Exactly solvable pieces for the spin-5/2 Heisenberg model on the bilayer ruby lattice, J = (1, 1, 1)

Spins 5/2 sit on the infinite bilayer ruby lattice. Its 2D cell has twelve sites (A1 to A12), and A4(0,1) is A4 shifted by (0,1) cells. Each cell's 30 bonds form three symmetry classes:
class 1, J₁ = 1: A1–A3, A1–A9, A2–A4, A2–A5, A3–A9, A4–A5, A6–A8, A6–A12, A7–A10, A7–A11, A8–A12, A10–A11 (in a layer, making triangles)
class 2, J₂ = 1: A1–A2, A1–A4(0,1), A2–A9(−1,0), A3–A4(1,0), A3–A5, A5–A9(0,−1), A6–A10(1,0), A6–A11, A7–A8, A7–A12(−1,0), A8–A10(0,1), A11–A12(0,−1) (in a layer, making hexagons)
class 3, J₃ = 1: A1–A8, A2–A7, A3–A6, A4–A10, A5–A11, A9–A12 (rungs, making dimers)
H = Σ J Sᵢ·Sⱼ counts each bond once, with ħ = 1. Bound the ground-state energy per site, e.

Decimal bounds are rounded outwards (lower ones down, upper ones up). Gaps and percentages come from the printed numbers.

Let cₖ be the mean of ⟨S·S⟩ over class k. The classes have 1, 1 and 1/2 bonds per site, so e = c₁ + c₂ + (1/2)c₃. An operator inequality on a small piece, averaged over its symmetry copies, constrains c₁, c₂ and c₃ in any state. Minimizing e under such constraints gives a lower bound. A piece's sites are numbered as listed, and a sum of spins shares its letter with its quantum number.

Single bonds allow −35/4 ≤ c₁, c₂, c₃ ≤ 25/4, so e ≥ −175/8, with the optimum c = (−35/4, −35/4, −35/4).

Stars.
(a) On the five-arm star {A1, A2, A3, A8, A9, A4(0,1)}, K = S₂+…+S₆ and T = S₁+K give S₁·K = (1/2)T(T+1) − (1/2)K(K+1) − 35/8, with minimum −135/4 at (K, T) = (25/2, 10) (next −125/4 at (23/2, 9), then −115/4 at (21/2, 8)). Its bonds 1–3, 1–5 (class 1), 1–2, 1–6 (class 2) and 1–4 (class 3) give 2c₁ + 2c₂ + c₃ ≥ −135/4, which the last optimum's −175/4 violates.
By (a), e = (1/2)(2c₁ + 2c₂ + c₃) ≥ −135/8, now at c = (−25/4, −25/4, −35/4).

Simplices.
(b) On the triangle {A1, A3, A9}, T = S₁+S₂+S₃ gives S₁·S₂ + S₁·S₃ + S₂·S₃ = (1/2)T(T+1) − 105/8, with minimum −51/4 at T = 1/2 (next −45/4 at 3/2, then −35/4 at 5/2). Its three bonds of class 1 give 3c₁ ≥ −51/4, which the last optimum's −75/4 violates.
The new optimum also rests on a piece of an earlier kind.
(c) On the three-arm star {A1, A2, A8, A4(0,1)}, K = S₂+S₃+S₄ and T = S₁+K give S₁·K = (1/2)T(T+1) − (1/2)K(K+1) − 35/8, with minimum −85/4 at (K, T) = (15/2, 5) (next −75/4 at (13/2, 4), then −65/4 at (11/2, 3)). Its bonds 1–2, 1–4 (class 2) and 1–3 (class 3) give 2c₂ + c₃ ≥ −85/4, which the last optimum's −85/4 just meets.
By (c) and (b), e = (1/2)(2c₂ + c₃) + (1/3)(3c₁) ≥ −85/8 − 17/4 = −119/8, now at c = (−17/4, −25/4, −35/4).

Complete multipartite pieces.
(d) On the square {A1, A5, A2, A3} (opposite corners first), K = S₁+S₂, L = S₃+S₄ and T = K+L give K·L = (1/2)T(T+1) − (1/2)L(L+1) − (1/2)K(K+1), with minimum −30 at (K, L, T) = (5, 5, 0) (next −29 at (5, 5, 1)). Its bonds 1–4, 2–3 (class 1) and 1–3, 2–4 (class 2) give 2c₁ + 2c₂ ≥ −30, which the last optimum's −21 satisfies.
They gain nothing, as c = (−17/4, −25/4, −35/4) still satisfies all 3 inequalities kept for these pieces. The others are 2c₁ + 2c₃ ≥ −30, from equal weights on the square {A1, A6, A3, A8} (opposite corners first); and 2c₂ + 2c₃ ≥ −30, from equal weights on the square {A1, A7, A2, A8} (opposite corners first).

Pieces with weighted inner bonds.
(e) On the 6-site piece {A1, A2, A8, A4(0,1), A3, A9}, K = S₅+S₆, L = S₂+S₃+S₄+K and T = S₁+L give 6S₁·L + 5S₅·S₆ = 3T(T+1) − 3L(L+1) + (5/2)K(K+1) − 70, with minimum −745/4 at (K, L, T) = (2, 19/2, 7) and (3, 21/2, 8) (next −725/4 at (1, 17/2, 6) and (4, 23/2, 9)). Its bonds 1–5, 1–6, 5–6 (class 1), 1–2, 1–4 (class 2) and 1–3 (class 3), counted with their weights, give 17c₁ + 12c₂ + 6c₃ ≥ −745/4, which the last optimum's −799/4 violates.
By (c) and (e), e = (5/34)(2c₂ + c₃) + (1/17)(17c₁ + 12c₂ + 6c₃) ≥ −25/8 − 745/68 = −1915/136, now at c = (−235/68, −25/4, −35/4).

Trial states give upper bounds.
Point the spins in a plane, with A1 at 0°, A2 at 180°, A3 at 120°, A4 at 60°, A5 at 300°, A6 at 300°, A7 at 0°, A8 at 180°, A9 at 240°, A10 at 240°, A11 at 120°, A12 at 60°, and turn them by 240° and 120° per cell along the two axes. Then c₁ = (25/4)cos 120°, c₂ = (25/4)cos 180° and c₃ = (25/4)cos 180°, so e ≤ −25/2 = −12.5.
Put A2, A3, A8, A10, A11 and A12 down and A1, A4, A5, A6, A7 and A9 up, reversing with each step along the second axis. Then 8 of 12, 12 of 12 and 6 of 6 bonds are antiparallel, so c = (−25/12, −25/4, −25/4) and e ≤ −275/24 < −11.4583.
On each antiparallel bond, with i up and j down, now apply exp(−2iθ SˣᵢSʸⱼ), and write s = sin θ, u = cos θ. These gates commute, and a partner of spin S shortens a site's mean spin by u^(2S). Summing 2S over a site's partners gives m = 20 (A1, A4, A5, A8, A9, A10, A11, A12) and 25 (A2, A3, A6, A7). With g = uᵐ⁻¹, a gated bond's ⟨S·S⟩ is multiplied by gᵢgⱼ + s(gᵢ + gⱼ), and any other's by u^(2S) for each partner that its ends don't share:
  c₁ = (25/12)u³⁰ − (25/6)u⁴³ − (25/6)su¹⁹ − (25/6)su²⁴
  c₂ = −(25/12)u³⁸ − (25/6)u⁴³ − (25/3)su¹⁹ − (25/6)su²⁴
  c₃ = −(25/6)u³⁸ − (25/12)u⁴⁸ − (25/3)su¹⁹ − (25/6)su²⁴
At s = 0.05, c ≈ (−2.34740, −6.54397, −6.54405) and e ≤ −12.1633.

Each row keeps the pieces above it, except in the last column. Gaps run from the exact fractions above to the −25/2 of the coplanar state, relative to its magnitude.
pieces added | inequalities kept for these pieces (the strongest for each left side) | e ≥ | gap | e ≥ from these and single bonds
single bonds | 6 | −21.8750 | 75% | −21.8750
stars | 13 | −16.8750 | 35% | −16.8750
simplices | 1 | −14.8750 | 19% | −17.3750
complete multipartite pieces | 3 | −14.8750 | 19% | −18.7500
pieces with weighted inner bonds | 51 | −14.0809 | 13% | −14.7322
The last column also rests on:
  21c₁ + 16c₂ + 8c₃ ≥ −975/4, from weights 8 (1–2, 1–3, 1–4, 1–5, 1–6) and 5 (5–6) on the 6-site piece {A1, A2, A8, A4(0,1), A3, A9}
  for simplices, e = c₂ + (1/2)c₃ + (1/3)(3c₁) ≥ −35/4 − 35/8 − 17/4 = −139/8
  for complete multipartite pieces, e = (3/8)(2c₁ + 2c₂) + (1/8)(2c₁ + 2c₃) + (1/8)(2c₂ + 2c₃) ≥ −45/4 − 15/4 − 15/4 = −75/4
  for pieces with weighted inner bonds, e = (5/21)c₂ + (5/42)c₃ + (1/21)(21c₁ + 16c₂ + 8c₃) ≥ −25/12 − 25/24 − 325/28 = −825/56
Of the inequalities kept in all rows together, 60 aren't printed above, as no bound in the table needs them.

So −14.0809 ≤ e ≤ −12.5000. The coplanar state, with c = (−25/8, −25/4, −25/4), leaves slack 5/2 in (c) and 165/8 in (e). Multiplied by 5/34 and 1/17, that is 23% and 77% of the gap of 215/136. With e ≤ −25/2, single bonds and the lettered inequalities force −4.250 ≤ c₁ ≤ −1.875; c₂ ≤ −3.875; c₃ ≤ 1.000.

Varying J₃ alone also uses:
  2c₂ ≥ −15, from equal weights on the two-arm star {A1, A2, A4(0,1)}
  17c₁ + 12c₂ ≥ −595/4, from weights 6 (1–2, 1–3, 1–4, 1–5) and 5 (4–5) on the 5-site piece {A1, A2, A4(0,1), A3, A9}
The bound is then a broken line:
J₃ | optimal c | e ≥
0 to 1 | (−235/68, −15/2, −25/4) | −745/68 − (25/8)J₃
1 to 2 | (−235/68, −25/4, −35/4) | −165/17 − (35/8)J₃